A two-dimensional acceptor with heavy–light hole mixing

In effective atomic units H = ½p² + 0.3[(p_x² − p_y²)σ_x + 2p_xp_yσ_y] − 2σ_z − 1/r, with Pauli matrices σ for the two hole subbands. Enclose E, the second level with F_z = L_z + σ_z = 1, in the 2D continuum.

Bounds are rounded outwards (lower ones down, upper ones up), and each ε up to which W ≥ 0 is proved is rounded down. Gaps and percentages come from the printed numbers.

The bands' inverse masses are 0.4 and 1.6. At p = 0 the states σ_z = 1, −1 have energies −2 and 2, so the lowest edge is E₀ = −2. The kinetic energy is ½p·Gp for a 4×4 matrix G, whose symmetric choice has eigenvalues −0.2, 1 (×2) and 2.2. The momenta commute, so 0.6iε_abσ_z can be added to G_ab for free, which makes them 0.4 (×3) and 2.8.

The kinetic energy is at least 0.2p², and the sector's second Coulomb level has n = 3/2, so E ≥ −1/(2·0.4·1.5²) − 2 ≥ −2.5556.

To prove E ≥ ε, show that H − ε has at most one negative eigenvalue. For a share t of the kinetic energy, write H − ε = [t(p² + λ²)/2 − 1/r] + W. The bracket is diagonal in the Sturmians, which are Coulomb functions with the common exponent λ and ⟨1/r⟩ = 1. Its entries are tλn − 1, with n = radial nodes + |m| + ½, so only the first few are negative. W is a sum of squares ‖Xψ‖². Projecting each Xψ on a few Sturmians can only lower it, and leaves a finite matrix (Bazley–Fox).

Take t = 0.39, λ = 1.45 and ε = −2.41, so that W = ½p·(G − 0.39)p + diag(0.0000125, 4.0000125). Drop the last term, which is positive. Let c₁ to c₁₀ be ψ's coefficients on (n, m, spin) = (1/2, 0, ↑), (3/2, 0, ↑), (5/2, 0, ↑), (5/2, 2, ↓), (7/2, 0, ↑), (7/2, 2, ↓), (9/2, 0, ↑), (9/2, 2, ↓), (11/2, 0, ↑), (11/2, 2, ↓). The bracket is nonnegative on all others, and on these it gives
  −0.71725c₁² − 0.15175c₂² + 0.41375c₃² + 0.41375c₄² + 0.97925c₅² + 0.97925c₆² + 1.54475c₇² + 1.54475c₈² + 2.11025c₉² + 2.11025c₁₀².
Projected on n ≤ 9/2, the term in p·(G − t)p adds
  0.2064(c₁ + (6/7)c₂ − (5/14)c₃ − 2.151c₄ − (1/2)c₅ − (15√30/61)c₆ − (9/14)c₇ − 0.9998c₈ − (5/14)c₉ − 0.5091c₁₀)²
  + 0.3791(c₂ + (3/4)c₃ + (15√6/122)c₄ − (7/12)c₅ − 1.571c₆ − (3/4)c₇ − 1.166c₈ − (5/12)c₉ − 0.5939c₁₀)²
  + 0.4975(c₃ + (10√6/61)c₄ + (5/9)c₅ + 0.2993c₆ − c₇ − (30√10/61)c₈ − (5/9)c₉ − 0.7919c₁₀)²
  + 0.03563(c₄ + 0.4228c₆ − 0.06333c₈ − 0.03225c₁₀)²
  + 0.4914(c₅ + (6√30/61)c₆ − c₉ − (6√210/61)c₁₀)²
  + 0.04079(c₆ + 0.4609c₈ − 0.07626c₁₀)²
  + 0.04018(c₈ + (√21/7)c₁₀)²
  + 0.02151(c₁₀)².
The sum has the diagonal −0.511, 0.379, 1.15, 1.52, 1.80, 2.52, 2.34, 3.52, 2.85, 3.65. Eliminating c₁₀ down to c₁ gives the pivots 3.65, 2.54, 3.18, 1.88, 2.31, 1.34, 1.41, 0.652, 0.018, −0.717. With only one negative pivot, E ≥ −2.41.

Now every square is projected on n ≤ N + 1. The upper bound is Rayleigh–Ritz's on n ≤ N, with its own λ, and both are checked in interval arithmetic.
N | functions | λ | t | lower | upper | gap/binding | seconds, given λ
3/2 | 2 | 1.4 | 0.39 | −2.44 | −2.222 | 0.79 | 0.07
5/2 | 4 | 1.4 | 0.38 | −2.38 | −2.223 | 0.57 | 0.07
9/2 | 8 | 1.2 | 0.39 | −2.327 | −2.254 | 0.26 | 0.07
13/2 | 12 | 1.2 | 0.39 | −2.299 | −2.2684 | 0.11 | 0.07
19/2 | 18 | 1.2 | 0.39 | −2.2858 | −2.2736 | 0.044 | 0.09
27/2 | 26 | 1.2 | 0.38 | −2.2812 | −2.27515 | 0.022 | 0.05
39/2 | 38 | 1.2 | 0.38 | −2.2785 | −2.27560 | 0.011 | 0.08
55/2 | 54 | 1.2 | 0.38 | −2.2772 | −2.27576 | 0.0052 | 0.1
79/2 | 78 | 1.2 | 0.38 | −2.27649 | −2.27581 | 0.0025 | 0.2
111/2 | 110 | 1.2 | 0.38 | −2.27617 | −2.27582 | 0.0013 | 0.2
159/2 | 158 | 1.2 | 0.38 | −2.27600 | −2.27583 | 6.2e-4 | 0.3
The binding energy obeys 0.27583 ≤ E₀ − E ≤ 0.27600, and relative gaps use its lower end. The earlier lower bounds fall short of the best upper one by 101% (heaviest mass) and 49% (the worked projection).

At N = 159/2 and λ = 1.2, a small t leaves more Sturmians with tλn < 1, and a large t makes W ≥ 0 fail sooner:
t | 1/(tλ) | W ≥ 0 is proved up to ε = | lower
0.04 | 20.8 | −2.0288 | −2.2833
0.1 | 8.33 | −2.0720 | −2.2775
0.2 | 4.17 | −2.1440 | −2.27644
0.38 | 2.19 | −2.2736 | −2.27600

The best Ritz function's moments (uncertified) are ⟨1/r⟩ ≈ 0.615, ⟨r⟩ ≈ 2.78, ⟨p²⟩ ≈ 0.976 and ⟨σ_z⟩ ≈ 0.984. The weights of abs(m) = 0 and 2 are 0.9921 and 0.0079.

Other levels, bounded the same way:
sector | level | lower | upper | level − E ≥ | ≤
F_z = 0 | 1 | −2.23689 | −2.23688 | 0.03894 | 0.03912
F_z = 2 | 1 | −2.23431 | −2.23430 | 0.04152 | 0.04170
F_z = −1 | 1 | −2.08614 | −2.08587 | 0.18969 | 0.19013
F_z = 1 | 1 | −4.60078 | −4.60024 | −2.32495 | −2.32424

Varying the coefficient of −σ_z:
coefficient of −σ_z | E₀ | binding at least | at most
0 | 0 | 0.36998 | 0.37014
1 | −1 | 0.29920 | 0.29938
2 | −2 | 0.27583 | 0.27600
4 | −4 | 0.25640 | 0.25659
8 | −8 | 0.24281 | 0.24299